Seven quantum particles joined as a network of 13 bonds: bounds from springs

Seven distinguishable particles of mass 1 move in the three-dimensional continuum at zero total momentum. They are bonded along 15, 16, 17, 25, 26, 27, 34, 36, 37, 45, 47, 56, 67, and H = Σpᵢ²/2mᵢ + Σ_bonds v(r), with ħ = 1. Bound the ground-state energy E for v = ln r and v = r⁴.

Bounds are rounded outwards (lower ones down, upper ones up), and the constants in their formulas in the safe direction. Percentages come from the printed numbers.

If the kinetic energy is at least Σap², with each p conjugate to its bond, then E is at least the sum of the lowest levels e(a) of ap² + v. The naive split divides each particle's 1/2m equally among its bonds. Any springs kr²/2 on the bonds give a split that wastes nothing: if their ground state has ⟨r²⟩ = (3/2)D on a bond, then a = kD²/2 and p = Σₗ⟨rₗ·r⟩pₗ/⟨r²⟩ (optimized Hall–Post). In the tables D, a and e are rounded down in turn, and sums count each bond of a row. For k = 1 the normal modes' z = ω² solve (z − 3)(z − 6)(z⁴ − 17z³ + 103z² − 263z + 238) = 0, and are 2.22, 3, 3.41, 4.72, 6, 6.64, so Σω = ΣD ≈ 12.27.
bonds | naive a | D | a
15, 25 | 1/6 + 1/8 = 7/24 | 0.97443 | 0.47475
16, 26 | 1/6 + 1/10 = 4/15 | 0.93011 | 0.43255
17, 27 | 1/6 + 1/10 = 4/15 | 0.94852 | 0.44984
34 | 1/6 + 1/6 = 1/3 | 1.01894 | 0.51911
36 | 1/6 + 1/10 = 4/15 | 0.95743 | 0.45833
37 | 1/6 + 1/10 = 4/15 | 0.93275 | 0.43501
45 | 1/6 + 1/8 = 7/24 | 1.00467 | 0.50468
47 | 1/6 + 1/10 = 4/15 | 0.94533 | 0.44682
56 | 1/8 + 1/10 = 9/40 | 0.87632 | 0.38396
67 | 1/10 + 1/10 = 1/5 | 0.82863 | 0.34331

For v = ln r, scaling gives e(a) ≥ 1.04433 + (ln a)/2. The best springs obey k ∝ 1/D, solved by iteration (0.07 s) and rounded.
bond | naive e | e at k = 1 | tuned k | D | a | e
15 (×2) | 0.4282 | 0.6718 | 0.82 | 1.06319 | 0.46345 | 0.6598
16 (×2) | 0.3834 | 0.6253 | 0.87 | 0.99690 | 0.43230 | 0.6250
17 (×2) | 0.3834 | 0.6448 | 0.85 | 1.02288 | 0.44467 | 0.6391
34 | 0.4950 | 0.7165 | 0.76 | 1.14180 | 0.49540 | 0.6931
36 | 0.3834 | 0.6542 | 0.84 | 1.03722 | 0.45184 | 0.6471
37 | 0.3834 | 0.6281 | 0.86 | 1.01240 | 0.44073 | 0.6346
45 | 0.4282 | 0.7024 | 0.78 | 1.11819 | 0.48763 | 0.6852
47 | 0.3834 | 0.6415 | 0.84 | 1.03791 | 0.45244 | 0.6477
56 | 0.2985 | 0.5657 | 0.93 | 0.93532 | 0.40679 | 0.5946
67 | 0.2396 | 0.5097 | 1 | 0.86965 | 0.37814 | 0.5580
Summing over bonds gives E ≥ 5.0015 (naive), 8.3019 (k = 1) and 8.3081 (tuned k). Parabolas α + 0.587 kr²/2 that touch v lie above it, so envelope theory gives Σα + (3/2)Σω ≤ −1.9895 + 16.9657 × √0.587, and E ≤ 11.0090. A Gaussian with variances sD has ⟨H⟩ ≤ 4.2415/s + 6.5 ln s + 4.8854, so E ≤ 8.6107 at s = 0.653. Write it as exp(−ρ²/4s). Any function of this hyperradius ρ sees at most −0.94256∇² + 13 ln ρ − 13.534 in 18 dimensions, the operator that reproduces those terms, so E ≤ 8.5510.
Thus 8.3081 ≤ E ≤ 8.5510. Relative to ⟨T⟩ = 6.5, the three splits fall short by 55%, 3.8% and 3.7%, and the envelope misses by 38%. Tuning the springs closes 2% of the gap left at k = 1.

For v = r⁴, scaling gives e(a) ≥ 3.79967 a^(2/3). The best springs obey k ∝ D, solved by iteration (0.06 s) and rounded.
bond | naive e | e at k = 1 | tuned k | D | a | e
15 (×2) | 1.671 | 2.31236 | 0.97 | 0.99806 | 0.48312 | 2.33946
16 (×2) | 1.574 | 2.17321 | 0.93 | 0.96442 | 0.43249 | 2.17301
17 (×2) | 1.574 | 2.23075 | 0.95 | 0.97846 | 0.45475 | 2.24695
34 | 1.826 | 2.45425 | 1 | 1.03152 | 0.53201 | 2.49474
36 | 1.574 | 2.25873 | 0.96 | 0.98584 | 0.46650 | 2.28549
37 | 1.574 | 2.18145 | 0.93 | 0.96168 | 0.43004 | 2.16480
45 | 1.671 | 2.40855 | 0.99 | 1.01994 | 0.51493 | 2.44105
47 | 1.574 | 2.22075 | 0.94 | 0.96973 | 0.44197 | 2.20465
56 | 1.405 | 2.00725 | 0.88 | 0.91286 | 0.36665 | 1.94646
67 | 1.299 | 1.86295 | 0.84 | 0.87162 | 0.31908 | 1.77423
Summing over bonds gives E ≥ 20.561 (naive), 28.82657 (k = 1) and 28.83026 (tuned k). Parabolas α + 3.37 kr²/2 that touch v lie below it, so envelope theory gives Σα + (3/2)Σω ≥ −8.196 + 17.877 × √3.37, and E ≥ 24.621. A Gaussian with variances sD has ⟨H⟩ ≤ 4.4694/s + 184.53 s², so E ≤ 29.194 at s = 0.23. Functions of its hyperradius see at most −0.99320∇² + 0.51259 ρ⁴ in 18 dimensions, so E ≤ 29.098.
Thus 28.83026 ≤ E ≤ 29.098. Relative to the best upper bound, the three splits fall short by 29%, 0.93% and 0.92%, and the envelope misses by 15%. Tuning the springs closes 1% of the gap left at k = 1.